From DQ towards DQG, one inequality at a time: ClSiP with Si–Cl at 2.4 Å, (8e, 8o)

The model geometry is linear, with these bond lengths in Å: Si–P 1.95; Si–Cl 2.03. From there Si–Cl is set to 2.4 Å, the pieces moving rigidly. H is the Coulomb Hamiltonian of 8 electrons in the 8 natural orbitals of a ¹A₁ CASSCF/def2-SVP solution, with 19 inner orbitals (11 a₁, 4 b₁, 4 b₂) kept full. This finite model is defined by its integrals in double precision, and its lower bounds say nothing about the continuum.

Orbitals (C2v labels; main atomic weights):
1 (a₁): σ(Si–Cl); Cl 3p 53%, Si 3s 27%
2 (a₁): mixed σ; P 3p 45%, Si 3s 20%, Cl 3p 15%
3 (b₁), 4 (b₂): π(Si–P); P 3p 60%, Si 3p 39%
5 (a₁): σ*(Si–P, Si–Cl); Si 3s 34%, P 3p 28%, Cl 3p 23%
6 (b₁), 7 (b₂): π*(Si–P); Si 3p 57%, P 3p 40%
8 (a₁): σ*(Si–P, Si–Cl); Si 3p 39%, P 3p 17%, non-valence 23%

The determinant Φ with occupations |22220000⟩ lies at −1088.7463 hartree. E is H's lowest singlet eigenvalue, in millihartree (mEh) from there, and −E will be called the correlation energy. Starting from the DQ lower bound, how much does each short violated inequality of type G buy?

Energy bounds are rounded outwards (lower ones down, upper ones up). The gaps and percentages that follow come from the printed numbers.

⟨H⟩ is linear in the one- and two-electron density matrices (the moments), so its minimum under conditions that every state obeys is a lower bound, here certified in interval arithmetic. The minimizing moments are called the optimum. With annihilators a, occupations n = a†a and their total N, ⟨B†B⟩ ≥ 0 for any linear combination B of monomials aa (D), a†a† (Q) or a†a (G). The moments are spin-invariant, and obey the sum rules ⟨X(N − 8)⟩ = ⟨XS_z⟩ = 0 for X = 1 or a†a.

Full CI (492 ¹A₁ functions) gives a state Ψ with the leading weights |22220000⟩ 0.866, |22110110⟩ 0.018, |22020200⟩ 0.018, |22200020⟩ 0.018, |21121100⟩ 0.011, |21211010⟩ 0.011 and occupations 1.955, 1.927, 1.916, 1.916, 0.092, 0.088, 0.088, 0.020. Ψ proves E ≤ −109.98 and is numerically exact, so a lower bound's gap to that is its own slack. DQ gives E ≥ −665.8, a gap of 505% of the correlation energy, and DQG gives E ≥ −125.25 (14%, in 0.2 s). Each step below finds a few monomials that expose a violation in the last optimum, imposes the condition on all their combinations (a small block of its matrix), and minimizes again. Progress is given as a share of the way from DQ to DQG. Moments are uncertified, and those of the DQ optimum include the occupations 1.568, 1.461, 1.471, 1.471, 0.617, 0.521, 0.521, 0.371.

Step 1. The optimum violates G on orbitals 6, 7 [π*(Si–P)]. For B = a†₆↑a₇↑, B†B = (1−n₆↑)n₇↑ = n₇↑ − n₆↑n₇↑ has the mean 0.039 in Ψ, but −0.131 in that optimum. Then E ≥ −661.8, up by 4.0, and 0.7% of the way.

Step 2. The optimum violates G on orbitals 1 [σ(Si–Cl)], 2 [mixed σ] and 5 [σ*(Si–P, Si–Cl)]. Take B₁ = a†₂↓a₅↓ and B₂ = a†₁↑a₂↑.
rounded mean of | Ψ | after step 1
B₁†B₁ = (1−n₂↓)n₅↓ = n₅↓ − n₂↓n₅↓ | 0.025 | 0.230
B₂†B₂ = (1−n₁↑)n₂↑ = n₂↑ − n₁↑n₂↑ | 0.021 | −0.011
B₁†B₂ = a†₅↓a₂↓a†₁↑a₂↑ = a†₁↑a†₅↓a₂↓a₂↑ | 0.001 | 0.220
The last column's −0.011 for B₂ is already impossible, and the cross term makes it worse. For B = B₁ − B₂, ⟨B†B⟩ = 0.230 − 0.011 − 2×0.220 = −0.221, against 0.044 in Ψ. Then E ≥ −660.5, up by 1.3, and 1.0% of the way.

Step 3. The optimum violates G on orbital 5 [σ*(Si–P, Si–Cl)]. For B = a†₅↑a₅↓, B†B = (1−n₅↑)n₅↓ = n₅↓ − n₅↑n₅↓ has the mean 0.021 in Ψ, but −0.097 in that optimum. Then E ≥ −659.7, up by 0.8, and 1.1% of the way.

Step 4. The optimum violates G on orbitals 6, 7 [π*(Si–P)]. Take B₁ = a†₆↑a₇↑ and B₂ = a†₇↓a₆↓.
rounded mean of | Ψ | after step 3
B₁†B₁ = (1−n₆↑)n₇↑ = n₇↑ − n₆↑n₇↑ | 0.039 | 0.000
B₂†B₂ = n₆↓(1−n₇↓) = n₆↓ − n₆↓n₇↓ | 0.039 | −0.002
B₁†B₂ = a†₇↑a₆↑a†₇↓a₆↓ = a†₇↑a†₇↓a₆↓a₆↑ | 0.007 | 0.114
The last column's −0.002 for B₂ is already impossible, and the cross term makes it worse. For B = B₁ − B₂, ⟨B†B⟩ = 0.000 − 0.002 − 2×0.114 = −0.230, against 0.064 in Ψ. Then E ≥ −658.0, up by 1.7, and 1.4% of the way.

Step 5. The optimum violates G on orbital 6 [π*(Si–P)]. For B = a†₆↑a₆↓, B†B = (1−n₆↑)n₆↓ = n₆↓ − n₆↑n₆↓ has the mean 0.019 in Ψ, but −0.088 in that optimum. Then E ≥ −657.2, up by 0.8, and 1.6% of the way.

Step 6. The optimum violates G on orbitals 3, 4 [π(Si–P)] and 6, 7 [π*(Si–P)]. Take B₁ = a†₇↑a₄↑, B₂ = a†₄↓a₇↓ and B₃ = a†₃↑a₆↑.
rounded mean of | Ψ | after step 5
B₁†B₁ = n₄↑(1−n₇↑) = n₄↑ − n₄↑n₇↑ | 0.951 | 0.748
B₂†B₂ = (1−n₄↓)n₇↓ = n₇↓ − n₄↓n₇↓ | 0.037 | 0.251
B₃†B₃ = (1−n₃↑)n₆↑ = n₆↑ − n₃↑n₆↑ | 0.037 | 0.251
B₁†B₂ = a†₄↑a₇↑a†₄↓a₇↓ = a†₄↑a†₄↓a₇↓a₇↑ | −0.139 | −0.353
B₁†B₃ = a†₄↑a₇↑a†₃↑a₆↑ = a†₃↑a†₄↑a₇↑a₆↑ | 0.041 | 0.433
B₂†B₃ = a†₇↓a₄↓a†₃↑a₆↑ = −a†₃↑a†₇↓a₆↑a₄↓ | −0.016 | 0.073
For B = B₁ + B₂ − B₃, the last column gives ⟨B†B⟩ = 0.748 + 0.251 + 0.251 − 2×0.353 − 2×0.433 − 2×0.073 = −0.468, against 0.697 in Ψ. Then E ≥ −651.7, up by 5.5, and 2.6% of the way.

Step 7. The optimum violates G on orbitals 1 [σ(Si–Cl)], 3, 4 [π(Si–P)], 6, 7 [π*(Si–P)] and 8 [σ*(Si–P, Si–Cl)]. Take B₁ = a†₆↑a₃↑, B₂ = a†₄↓a₇↓ and B₃ = a†₁↑a₈↑.
rounded mean of | Ψ | after step 6
B₁†B₁ = n₃↑(1−n₆↑) = n₃↑ − n₃↑n₆↑ | 0.951 | 0.748
B₂†B₂ = (1−n₄↓)n₇↓ = n₇↓ − n₄↓n₇↓ | 0.037 | 0.251
B₃†B₃ = (1−n₁↑)n₈↑ = n₈↑ − n₁↑n₈↑ | 0.005 | 0.181
B₁†B₂ = a†₃↑a₆↑a†₄↓a₇↓ = a†₃↑a†₄↓a₇↓a₆↑ | 0.082 | 0.455
B₁†B₃ = a†₃↑a₆↑a†₁↑a₈↑ = −a†₁↑a†₃↑a₈↑a₆↑ | 0.006 | 0.322
B₂†B₃ = a†₇↓a₄↓a†₁↑a₈↑ = −a†₁↑a†₇↓a₈↑a₄↓ | 0.003 | −0.052
For B = B₁ − B₂ − B₃, the last column gives ⟨B†B⟩ = 0.748 + 0.251 + 0.181 − 2×0.455 − 2×0.322 − 2×0.052 = −0.478, against 0.823 in Ψ. Then E ≥ −646.2, up by 5.5, and 3.6% of the way.

Step 8. The optimum violates G on orbitals 7 [π*(Si–P)] and 8 [σ*(Si–P, Si–Cl)]. Take B₁ = a†₇↑a₈↑ and B₂ = a†₇↓a₈↓.
rounded mean of | Ψ | after step 7
B₁†B₁ = (1−n₇↑)n₈↑ = n₈↑ − n₇↑n₈↑ | 0.009 | −0.031
B₂†B₂ = (1−n₇↓)n₈↓ = n₈↓ − n₇↓n₈↓ | 0.009 | −0.031
B₁†B₂ = a†₈↑a₇↑a†₇↓a₈↓ = −a†₇↓a†₈↑a₈↓a₇↑ | 0.001 | −0.088
The last column's −0.031 for B₁ is already impossible, and the cross term makes it worse. For B = B₁ + B₂, ⟨B†B⟩ = −0.031 − 0.031 − 2×0.088 = −0.238, against 0.020 in Ψ. Then E ≥ −645.0, up by 1.2, and 3.8% of the way.

Step 9. The optimum violates G on orbitals 1 [σ(Si–Cl)] and 4 [π(Si–P)]. Take B₁ = a†₁↑a₄↑ and B₂ = a†₁↓a₄↓.
rounded mean of | Ψ | after step 8
B₁†B₁ = (1−n₁↑)n₄↑ = n₄↑ − n₁↑n₄↑ | 0.021 | −0.008
B₂†B₂ = (1−n₁↓)n₄↓ = n₄↓ − n₁↓n₄↓ | 0.021 | −0.008
B₁†B₂ = a†₄↑a₁↑a†₁↓a₄↓ = −a†₁↓a†₄↑a₄↓a₁↑ | 0.001 | −0.070
The last column's −0.008 for B₁ is already impossible, and the cross term makes it worse. For B = B₁ + B₂, ⟨B†B⟩ = −0.008 − 0.008 − 2×0.070 = −0.156, against 0.044 in Ψ. Then E ≥ −644.8, up by 0.2, and 3.9% of the way.

Step 10. The optimum violates G on orbitals 2 [mixed σ], 3, 4 [π(Si–P)], 5 [σ*(Si–P, Si–Cl)] and 6, 7 [π*(Si–P)]. Take B₁ = a†₅↑a₂↑, B₂ = a†₄↑a₇↑ and B₃ = a†₃↑a₆↑.
rounded mean of | Ψ | after step 9
B₁†B₁ = n₂↑(1−n₅↑) = n₂↑ − n₂↑n₅↑ | 0.943 | 0.695
B₂†B₂ = (1−n₄↑)n₇↑ = n₇↑ − n₄↑n₇↑ | 0.037 | 0.266
B₃†B₃ = (1−n₃↑)n₆↑ = n₆↑ − n₃↑n₆↑ | 0.037 | 0.265
B₁†B₂ = a†₂↑a₅↑a†₄↑a₇↑ = a†₂↑a†₄↑a₇↑a₅↑ | −0.033 | −0.383
B₁†B₃ = a†₂↑a₅↑a†₃↑a₆↑ = a†₂↑a†₃↑a₆↑a₅↑ | 0.033 | 0.360
B₂†B₃ = a†₇↑a₄↑a†₃↑a₆↑ = −a†₃↑a†₇↑a₆↑a₄↑ | −0.029 | 0.076
For B = B₁ + B₂ − B₃, the last column gives ⟨B†B⟩ = 0.695 + 0.266 + 0.265 − 2×0.383 − 2×0.360 − 2×0.076 = −0.412, against 0.943 in Ψ. Then E ≥ −641.7, up by 3.1, and 4.5% of the way.

Some later steps, taken in the same way:
step | type | the block's lowest eigenvalue | E ≥ | of the way | gap over −E
15 | G | −0.076 | −637.7 | 5.2% | 480%
20 | G | −0.065 | −633.4 | 6.0% | 476%
30 | G | −0.058 | −628.6 | 6.9% | 472%
40 | G | −0.028 | −625.1 | 7.5% | 468%

At step 10, withdrawing the block of step 1, 2, 3, 4, 5, 6, 7, 8, 9 or 10 would cost under 0.1, 0.2, under 0.1, 2.8, 2.9, 9.9, 6.3, 0.8, 0.6 or 3.1 mEh. After step 40, the whole matrix still has an eigenvalue of −1.8 in G.